An electron outside a charged metal sphere

The sphere has radius a = 60 and charge 1, and the electron has ℓ = 1. At height z, with the centrifugal term included, v = 0.25/z − 0.25/(z + 120) − 31/(z + 60)² + 1/(z + 60). In atomic units H = −½ d²/dz² + V on the continuum z > 0, with a hard wall at 0 and V = −v. Enclose E, the second level.

Bounds are rounded outwards (lower ones down, upper ones up). Gaps come from the printed numbers.

Near 0, v ≈ 0.25/z + 43/7200, and far out v ≈ 1/(z + 60) − 1/(z + 60)² + 108000/(z + 60)⁴.

Some values, each from the unrounded v:
z | z·v | V
0.7 | 0.254 | −0.363
2 | 0.262 | −0.131
6 | 0.286 | −0.0477
10 | 0.310 | −0.0310
20 | 0.367 | −0.0184
30 | 0.419 | −0.0140
60 | 0.538 | −0.00896
100 | 0.640 | −0.00640

Temple's E ≥ ⟨H⟩ − variance/(ρ − ⟨H⟩) needs a floor ρ under all but two levels. Counting nodes in a staircase below V gives ρ = −0.00868.

Lehmann's and Ritz's bounds from z (1 + (α − 0.25)z)exp(−αz), with a geometric sequence of α chosen afresh in each row. The moments (uncertified) are Ritz's, and the variance is that of the mixture with the highest Temple bound. Gaps are relative to the binding at the best upper bound.
functions | first α | ratio | ⟨z⟩ | ⟨v⟩ | variance | lower | upper | gap/binding | seconds, given the α
2 | 0.12 | 1.2 | 24.5 | 0.0207 | 1.1e-7 | −0.013572 | −0.013546 | 0.0019 | 0.01
3 | 0.11 | 1.2 | 23.3 | 0.0220 | 2.1e-8 | −0.01356909 | −0.01356819 | 6.6e-5 | 0.01
4 | 0.1 | 1.3 | 23.3 | 0.0219 | 1.6e-10 | −0.013568645 | −0.013568622 | 1.7e-6 | 0.01
6 | 0.09 | 1.2 | 23.3 | 0.0219 | 4.3e-12 | −0.01356863500 | −0.01356863436 | 4.7e-8 | 0.02

So −0.01356863500 ≤ E ≤ −0.01356863436. Half of the variance comes from z < 37 with two functions, and from z < 77 with 6. The state is bound by about 369 meV, 1.2 nm above the wall on average.

Some low levels:
level | lower | upper
1 | −0.037284 | −0.037283
2 | −0.013569 | −0.013568
3 | −0.008520 | −0.008519
4 | −0.006239 | −0.006238